Weighted cluster bounds for the depleted Kondo model on the dice lattice at n = 1

Spin-½ electrons move on an infinite two-dimensional lattice with sites A, B and C in each cell. Each site i of kind B or C also has a localized spin ½, labelled i′. Each cell's bonds, with the far end's cell offset in brackets, are A–B, B–A(1,0), C–A(1,0), B–A(0,1), C–A(0,1), C–A(1,1). Coordination numbers are 6 for A, and 3 for B and C.

  H = −Σ_bonds t T_ij + Σ_sites J_K S_i·S_i′,

with T_ij = Σ_σ (c†_iσ c_jσ + h.c.) and S_i the spin at i. Here t = 1; J_K = 0 on A; J_K = 3 on B and C. There is n = 1 electron per site, and e is the ground-state energy per site. How well do clusters of 2 to 6 sites, and stars, bound e from below?

Bounds are rounded outwards (lower ones down, upper ones up), and levels are rounded down unless marked “about”. Gaps and percentages come from the printed numbers.

Single bonds. Sharing each site's terms equally among its bonds writes H as a sum of two-site operators h.
  6 per cell (1 = A, 2 = B): h = −T_12 + S_2·S_2′. With N = 0 to 4 electrons the lowest levels are 0, −0.375 − 0.125√73 ≥ −1.4431, −2.0610, −0.375 − 0.125√73 ≥ −1.4431 and 0.
The minima add, so e ≥ 6 × (−2.061)/3 = −4.1220.

Stars. Give each site its own terms and half of each of its bonds. Its neighbours then enter through a single orbital 2, with hopping ½√(Σt²).
  A: Σt² = 6 × 1², so h = −√1.5 T_12, with lowest levels 0, −0.5√6 ≥ −1.2248, −√6 ≥ −2.4495, −0.5√6 ≥ −1.2248 and 0 for N = 0 to 4.
  B and C: Σt² = 3 × 1², so h = −√0.75 T_12 + 3 S_1·S_1′, with lowest levels 0, −1.125 − 0.125√129 ≥ −2.5448, −2.6315, −1.125 − 0.125√129 ≥ −2.5448 and 0 for N = 0 to 4.
So e ≥ [−2.4495 + 2 × (−2.6315)]/3 ≥ −2.5709.

Upper bounds come from trial states. Uncorrelated sites, filled at random so as to minimize just the on-site terms, have energy −1.5. A Fermi sea among frozen local spins (a net spin of 0.17 per site) gives e ≤ −1.7619. Separate strips holding 7/9 of the bonds, in matrix-product states of bond dimension 120, give e ≤ −2.1261. A gap is the distance from a lower bound to −2.1261, relative to the energy −1.5 + 2.1261 = 0.6261 gained over the uncorrelated sites.

Anderson's clusters. Averaging a ground state over the lattice's symmetries keeps its energy and gives equivalent terms equal means. The equivalent sites are B ~ C. So if a cluster operator h has the same total coefficient, for each type of term, as one cell of H, then 3e = ⟨h⟩, which is at least the lowest level λ of h over all sectors of particle number and Sᶻ. Particle–hole symmetry makes a chemical potential unnecessary. A cluster's means refer to the lowest state of h, or to a mixture if there are several. The table gives the lower bound on e when each total is shared equally, and when the shares are optimized. Sites are named by position, so B10 is site B of cell (1,0).
row | sites | shape | bonds | largest sector | equal weights | optimized | gap | seconds
(a) | B00 C00 A01 | path | 2 | 28 | −3.4661 | −3.4661 | 214% | <0.1
(b) | A00 B00 A01 | path | 2 | 18 | −3.0202 | −3.0202 | 143% | <0.1
(c) | B00 C00 A01 A10 | 4-ring | 4 | 104 | −2.6893 | −2.6893 | 90% | <0.1
(d) | A00 B00 A01 A10 | star | 3 | 52 | −2.5620 | −2.5620 | 70% | <0.1
(e) | B00 C00 A01 B01 A10 | 4-ring, one dangling site | 5 | 650 | −2.8075 | −2.6893 | 90% | 0.5
(f) | A00 B00 C00 A01 A10 | 4-ring, one dangling site | 5 | 325 | −2.5863 | −2.5137 | 62% | 0.2
(g) | B00 C00 A01 B01 A10 A11 | two 4-rings | 7 | 2136 | −2.5782 | −2.4958 | 59% | 1
(h) | A00 B00 C00 A01 A10 A11 | 4-ring, two dangling sites | 6 | 1250 | −2.4741 | −2.4524 | 52% | 0.6
With equal weights (e), (f) and (g) each lose to some smaller cluster. At equal size, optimized (d) beats (c) and (h) beats (g) despite having fewer bonds.

Number the sites as listed, from 1. Row (e) has bonds 13 15 23 25 34. Its optimized weights round to
  h = −3(T_13 + T_23)/2 − 3(T_15 + T_25)/2 + 6(S_1·S_1′ + S_2·S_2′)/2.
With 0, 1, 2, … electrons the lowest levels are about 0.00, −4.10, −7.19, −8.068, −8.068, −8.068, −8.068, −8.068, −7.19, −4.10, 0.00. The proved minimum gives e ≥ −8.0679/3 = −2.6893.

Row (f) has bonds 12 24 25 34 35. Its optimized weights round to
  h = −1.36 T_12 − 3.62(T_24 + T_25)/2 − 1.02(T_34 + T_35)/2 + 5.18 S_2·S_2′ + 0.82 S_3·S_3′.
The levels are about 0.00, −5.45, −6.85, −7.46, −7.541, −7.541, −7.541, −7.46, −6.85, −5.45, 0.00. The proved minimum gives e ≥ −7.5409/3 ≥ −2.5137.

Row (g) has bonds 13 15 23 25 26 34 46. Its optimized weights round to
  h = −0.67(T_13 + T_34)/2 − 0.65(T_15 + T_46)/2 − 1.75 T_23 − 2.93(T_25 + T_26)/2 + 1.15(S_1·S_1′ + S_4·S_4′)/2 + 4.85 S_2·S_2′.
The levels are about 0.00, −5.10, −6.30, −6.94, −7.35, −7.465, −7.487, −7.465, −7.35, −6.94, −6.30, −5.10, 0.00. The proved minimum gives e ≥ −7.4872/3 ≥ −2.4958.

Row (h) has bonds 12 24 25 34 35 36. In its certificate, h is the sum over rows of the coefficient times the average of the operators.
operators | equal share | mean at equal shares (uncertified) | optimized coefficient, rounded
T_ij, total −6:
  T_12, T_36 | 1/3 | 1.06 | −1.53
  T_24, T_25, T_34, T_35 | 2/3 | 0.79 | −4.47
The terms that leave no choice add 6(S_2·S_2′ + S_3·S_3′)/2.
The levels are about 0.00, −3.56, −6.44, −7.22, −7.357, −7.357, −7.357, −7.357, −7.357, −7.22, −6.44, −3.56, 0.00. The proved minimum gives e ≥ −7.3572/3 = −2.4524. Equal weights let ⟨T_12⟩ exceed ⟨T_24⟩ by 0.27, and the optimum brings both to about 0.83.

Reweighting (h) gains 0.0217, or 6.2% of its gap at equal weights.

The gap 0.3263 of (h) splits among the terms of H by the difference of their uncertified means:
term | coefficient per site | mean in the bound | in the best trial state | part of the gap
T_ij | −2 | 0.83251 | 0.52363 | 0.618
S_i·S_i′ on B and C | 2 | −0.39368 | −0.53943 | −0.292

Result: −2.4524 ≤ e ≤ −2.1261, a gap of 52%. The lower bound comes from row (h), as worked above. The best mean-field energy found, −1.7619, is too high by 0.3642 to 0.6905.